LiHe⁴⁺ at a bond length of 0.6: a moment bootstrap for the energy, and which identities to add

An electron moves around two fixed nuclei on the z axis: A, of charge 3, at z = −0.3, and B, of charge 2, at z = 0.3. Its distances are a from A and b from B. E is the ground-state energy. In atomic units, without the constant Coulomb energy between A and B,
  H = −∇²/2 + V, with V = −3/a − 2/b.
A large variational calculation gives E ≈ −8.03604 (computed), and the continuum starts at 0. The task is to prove a lower bound without a basis set.

The configurations are |a − b| ≤ 0.6 ≤ a + b. Let c = (a² + b² − 0.36)/(2ab), the cosine of the angle between the directions to A and B. The lowest state is unique and has no nodes, so it is a function of a and b. With Δ = ∇²,
  |∇a|² = 1, |∇b|² = 1, ∇a·∇b = c, Δa = 2/a, Δb = 2/b.

Let ψ be the lowest state, ⟨X⟩ the mean of X with weight |ψ|², and g = ∇ ln ψ. For any function f, ⟨f(H − E)⟩ = 0, which after integrating by parts reads
  ⟨f|g|²/2 + f(V − E) − Δf/4⟩ = 0.
For any vector field Y, integrating by parts gives
  ⟨Y·g + div Y/2⟩ = 0,
where div(h∇v) = ∇h·∇v + hΔv. Here Y and ∇f must stay bounded near the charges, have no jumps, and grow at most like a power, so that no boundary term is left. The bootstrap keeps a few of these identities, forgets that they come from a wave function, and allows any probability distribution of the configuration and of g that satisfies them. The bound is the lowest energy of any allowed distribution. An identity that this distribution already satisfies can't improve it alone. One that it violates may not either, if other distributions tie with it. To prove a bound, add the identities with multipliers, so that f and Y become sums. Completing the square in g gives
  ⟨f(V − E) − Δf/4 + div Y/2 − |Y|²/(2f)⟩ ≤ 0, provided that f ≥ 0.
So if the function in these brackets is nowhere negative with E₀ in place of E, then (E − E₀)⟨f⟩ ≥ 0, and E ≥ E₀. “Proved” means that this was verified rigorously for all configurations by Bernstein subdivision. Proved bounds are rounded down, and the gaps and their percentages come from the bounds and E as printed. Limits are for ε → 0⁺, and a vanishing probability can still add to a mean that is large there. The distributions are rounded, so they meet even the kept identities only to within about 3% of their terms.

Each round scans a list of 28 simple identities for single additions, taking each f with its matching Y. It also looks for groups, by adding all the identities up to some degree and, if they gain, dropping the least useful in turn. It sets aside additions that gain too little, are numerically doubtful, or would bring more than 6 new identities or 17 in all. Of the rest it keeps the one with the largest estimate of ln(old gap/new gap)/(n + 1), even if another has a better bound. Here n is the number of identities added, and the gap is to the computed E. Any other additions shown are picked afterwards, and only if their bounds are worse and don't nearly tie. The tests on the distributions also come afterwards, and play no part in the choice.

Start with (1), (2) and (3):
  (1) f = 1: ⟨|g|²⟩/2 − 3⟨1/a⟩ − 2⟨1/b⟩ − E = 0.
  (2) Y = ∇a: ⟨∇a·g⟩ + ⟨1/a⟩ = 0.
  (3) Y = ∇b: ⟨∇b·g⟩ + ⟨1/b⟩ = 0.
With f = 1 and Y = 3∇a + 2∇b, E ≥ −12.5 is proved, which leaves a gap of 4.5 to the computed E.
The allowed distribution with the lowest energy is about this one (computed), which no wave function has:
  probability 1 at a = 0.5, b = 1.1 (on the axis, on the side of A), with g = −3∇a − 2∇b
  probability 4.1ε at a = 0.6 + ε, b = ε (at B), with g = −3∇a − 2∇b
  probability 3ε at a = ε, b = 0.6 + ε (at A), with g = −3∇a − 2∇b

Round 1. Some of the candidate identities, tested on this distribution with E = −12.5:
  (4) f = b: ⟨b|g|²⟩/2 − ⟨1/b⟩/2 − 2 − 3⟨b/a⟩ − E⟨b⟩ = 0.
    Here the left side is 13.8 − 2.5 − 2.0 − 12.0 + 13.8 ≈ 11.1.
  (5) Y = b∇a: ⟨b∇a·g⟩ + ⟨b/a⟩ + ⟨c⟩/2 = 0.
    Here the left side is −5.50 + 4.00 + 0.50 ≈ −1.00.
  (6) Y = b∇b: ⟨b∇b·g⟩ + 3/2 = 0.
    Here the left side is −5.50 + 1.50 ≈ −4.00.
  (7) Y = a∇a: ⟨a∇a·g⟩ + 3/2 = 0.
    Here the left side is −2.50 + 1.50 ≈ −1.00.
  (8) f = a: ⟨a|g|²⟩/2 − ⟨1/a⟩/2 − 3 − 2⟨a/b⟩ − E⟨a⟩ = 0.
    Here the left side is 6.25 − 2.50 − 3.00 − 5.83 + 6.25 ≈ 1.17.
  (9) Y = a∇b: ⟨a∇b·g⟩ + ⟨a/b⟩ + ⟨c⟩/2 = 0.
    Here the left side is −2.50 + 2.91 + 0.50 ≈ 0.91.
Adding identities to those kept so far would give (computed):
  (7), (8) and (9): E ≥ −9.1
  (4), (5), (6) and (7): E ≥ −8.2
Keep (4), (5), (6) and (7). Leaving one of them out would give, for example (computed):
  (4), (5) and (6) alone: E ≥ −9.0
  (4), (5) and (7) alone: E ≥ −8.8
With f = 1 + 0.912b and Y = (1.054 − 0.7a + 6b)∇a + (2.86 − 1.6b)∇b, E ≥ −8.25 is proved, which leaves a gap of 0.21.
The allowed distribution with the lowest energy is about this one (computed), which no wave function has:
  probability 0.591 at a = 0.385, b = 0.722 (on the side of A), with g = −3.09∇a − 1.03∇b
  probability 0.36 at a = 0.625, b = 0.234 (on the side of B), with g = −1.67∇a − 2.05∇b
  probability 0.047 at a = 0.05, b = 0.55 (between A and B, on the side of A), with g = −2.88∇a − 1.32∇b
  probability 0.002 at a = 20.4, b = 21 (on the axis, on the side of A), with g = −5.6∇a + 1.5∇b

Round 2. Some of the candidate identities, tested on this distribution with E = −8.25:
  (10) f = a²b: ⟨a²b|g|²⟩/2 − ⟨a²/b⟩/2 − 3⟨b⟩/2 − 2⟨a²⟩ − 3⟨ab⟩ − ⟨ac⟩ − E⟨a²b⟩ = 0.
    Here the left side is 148 − 0.4 − 0.9 − 2 − 3 − 0.2 + 145 ≈ 287.
  (11) Y = a²b∇a: ⟨a²b∇a·g⟩ + 2⟨ab⟩ + ⟨a²c⟩/2 = 0.
    Here the left side is −72.0 + 2.2 + 0.5 ≈ −69.3.
  (12) Y = a²b∇b: ⟨a²b∇b·g⟩ + 3⟨a²⟩/2 + ⟨abc⟩ = 0.
    Here the left side is −71.9 + 1.6 + 1.0 ≈ −69.3.
  (9) as above.
    Here the left side is −1.36 + 1.28 + 0.19 ≈ 0.11.
  (13) f = ab: ⟨ab|g|²⟩/2 − ⟨a/b⟩/2 − ⟨b/a⟩/2 − 2⟨a⟩ − 3⟨b⟩ − ⟨c⟩/2 − E⟨ab⟩ = 0.
    Here the left side is 8.60 − 0.64 − 0.88 − 0.99 − 1.74 − 0.19 + 8.87 ≈ 13.03.
  (14) Y = ab∇b: ⟨ab∇b·g⟩ + 3⟨a⟩/2 + ⟨bc⟩/2 = 0.
    Here the left side is −4.10 + 0.74 + 0.14 ≈ −3.22.
  (15) f = a²: ⟨a²|g|²⟩/2 − 3/2 − 2⟨a²/b⟩ − 3⟨a⟩ − E⟨a²⟩ = 0.
    Here the left side is 8.25 − 1.50 − 1.52 − 1.49 + 8.75 ≈ 12.49.
  (16) Y = a²∇b: ⟨a²∇b·g⟩ + ⟨a²/b⟩ + ⟨ac⟩ = 0.
    Here the left side is −4.01 + 0.76 + 0.23 ≈ −3.02.
  (17) Y = ab∇a: ⟨ab∇a·g⟩ + 3⟨b⟩/2 + ⟨ac⟩/2 = 0.
    Here the left side is −4.24 + 0.87 + 0.12 ≈ −3.25.
  (8) as above.
    Here the left side is 2.97 − 1.53 − 3.00 − 2.57 + 4.09 ≈ −0.04.
Adding identities to those kept so far would give (computed):
  (10), (11) and (12): E ≥ −8.238
  (9), (13), (14), (15) and (16): E ≥ −8.078
  (9): E ≥ −8.220
  (13), (14) and (17): E ≥ −8.234
  (8) and (9): E ≥ −8.219
Keep (9), (13), (14), (15) and (16). Leaving one of them out would give, for example (computed):
  (9), (13), (14) and (16) alone: E ≥ −8.156
  (9), (13), (14) and (15) alone: E ≥ −8.166
With f = 1 + 0.433b + 0.36a² − 0.31ab and Y = (2.553 − 0.79a + 1.9b)∇a + (1.05 + 1.65a − 0.27b + 1.1a² − 1.3ab)∇b, E ≥ −8.08 is proved, which leaves a gap of 0.044.
The allowed distribution with the lowest energy is about this one (computed), which no wave function has:
  probability 0.535 at a = 0.28, b = 0.58 (on the side of A), with g = −2.79∇a − ∇b
  probability 0.22 at a = 0.722, b = 1.035 (on the side of A), with g = −2.81∇a − 1.11∇b
  probability 0.12 at a = 0.903, b = 0.389 (on the side of B), with g = −1.91∇a − 2.12∇b
  probability 0.092 at a = 0.5, b = 0.14 (on the side of B), with g = −2.15∇a − 1.79∇b
  probability 0.033 at a = 0.06, b = 0.66 (on the axis, on the side of A), with g = −2.95∇a − 0.72∇b
  probability 0.0026ε² at a = 1/ε + 0.6, b = 1/ε (far away, on the axis, on the side of B), with g = 4∇b

Round 3. Some of the candidate identities, tested on this distribution with E = −8.08:
  (18) f = b³: ⟨b³|g|²⟩/2 − 3⟨b⟩ − 3⟨b³/a⟩ − 2⟨b²⟩ − E⟨b³⟩ = 0.
    Here the left side tends to +∞.
  (19) Y = b³∇a: ⟨b³∇a·g⟩ + ⟨b³/a⟩ + 3⟨b²c⟩/2 = 0.
    Here the left side tends to +∞.
  (8) as above.
    Here the left side is 2.76 − 1.54 − 3.00 − 2.04 + 3.76 ≈ −0.06.
  (20) Y = a²∇a: ⟨a²∇a·g⟩ + 2⟨a⟩ = 0.
    Here the left side is −0.930 + 0.930 ≈ 0.000.
  (21) Y = b³∇b: ⟨b³∇b·g⟩ + 5⟨b²⟩/2 = 0.
    Here the left side tends to +∞.
Adding identities to those kept so far would give (computed):
  (8): E ≥ −8.076
  (20): no gain (meaning under about 1% of what is left to gain)
  (18), (19) and (21): E ≥ −8.061
Keep (18), (19) and (21). Leaving one of them out would give, for example (computed):
  (18) and (19) alone: E ≥ −8.074
With f = 1 + 0.189b + 0.17a² − 0.32ab + 0.043b³ and Y = (2.376 − 1.02a + 1.53b − 0.06b³)∇a + (1.068 + 1.5a − 0.543b + 0.5a² − 1.5ab + 0.23b³)∇b, E ≥ −8.063 is proved, which leaves a gap of 0.027.
One more round was tried, but did not end in a better proved bound.

With 15 identities, the gap is 0.60% of the first one, and 0.34% of the binding energy.